Casimir inequalities for the spin-½ Heisenberg chain of corner-sharing hexagons

Each cell n ∈ ℤ has spins aₙ, bₙ, cₙ, dₙ and fₙ of length ½ (ħ = 1), and

H = Σₙ [−aₙ·bₙ − aₙ·cₙ − dₙ·aₙ₊₁ − fₙ·aₙ₊₁ + bₙ·dₙ + cₙ·fₙ].

Bound the ground-state energy per cell, e, in exact rationals by adding angular momenta.

Bounds and percentage ranges are rounded outwards (lower ends down, upper ends up). The gap and percentages come from the printed bounds.

Averaged over n, let x = ⟨aₙ·bₙ + aₙ·cₙ + dₙ·aₙ₊₁ + fₙ·aₙ₊₁⟩/4 and y = ⟨bₙ·dₙ + cₙ·fₙ⟩/2, so that e = −4x + 2y. A block here is two groups of spins, with one coupling inside each and one between them. The pairs in a group of total length A add up to [A(A + 1) − Σs(s + 1)]/2, and groups of lengths A ≥ B have a scalar product in [−B(A + 1), AB]. A block's lowest level, averaged over its images under the lattice's symmetries, is a linear inequality on the means, and a linear program combines these.

Single bonds give x ≤ 1/4 and y ≥ −3/4, so e ≥ −1 − 3/2 = −5/2 = −2.5. Such blocks of three, four, five or six gain nothing in x and y alone.

All two-group blocks of up to six among seven consecutive spins (ordered a₁, b₁, c₁, d₁, f₁, a₂, …), with 12 unknowns, stay at −5/2.

From above, take products of blocks in which two groups at full length are coupled to their least total spin. The projection theorem gives the moments, and a bond between blocks has their product. Periods of 1 and 2 cells were searched.
- Single spins, repeated every two cells: point a₁, b₁, c₁, d₂, f₂ up and d₁, f₁, a₂, b₂, c₂ down. Then x = 1/4 and y = −1/4, so e ≤ −3/2 = −1.5.
- Pairs: nothing lower was found.
- Up to five spins, repeated every two cells: couple a₁ + b₁ (spin 1) with d₁ + a₂ (spin 1) to a singlet, so that, for example, ⟨a₁·d₁⟩ = −1/2; couple c₁ with f₁ to a singlet, so that ⟨c₁·f₁⟩ = −3/4; likewise b₂ with d₂; likewise c₂ with f₂. Then x = (2×1/4 + 6×0)/8 = 1/16 and y = (−1/2 − 3×3/4)/4 = −11/16, so e ≤ −13/8 = −1.625.

Numerically, weighted clusters of 13 spins certify e ≥ −2.048 (0.5 s for the best cluster tried), and a matrix-product state of bond dimension 32 certifies e ≤ −2.024 (1 s). The gap between the rational bounds −5/2 and −13/8 is 0.875, about 43% of |e| ≈ 2.024. By the numerical bounds, the rational lower bound's own error is 51 to 55% of that gap.

The matrix-product state has x = 0.1877 and y = −0.6370 (uncertified). Its excess over −5/2 is the sum of each inequality's slack times its multiplier:

inequality | slack | multiplier | product
x ≤ 1/4 | 0.0623 | 4 | 0.2492
y ≥ −3/4 | 0.1130 | 2 | 0.2260

These products, from the rounded means, add up to 0.4752.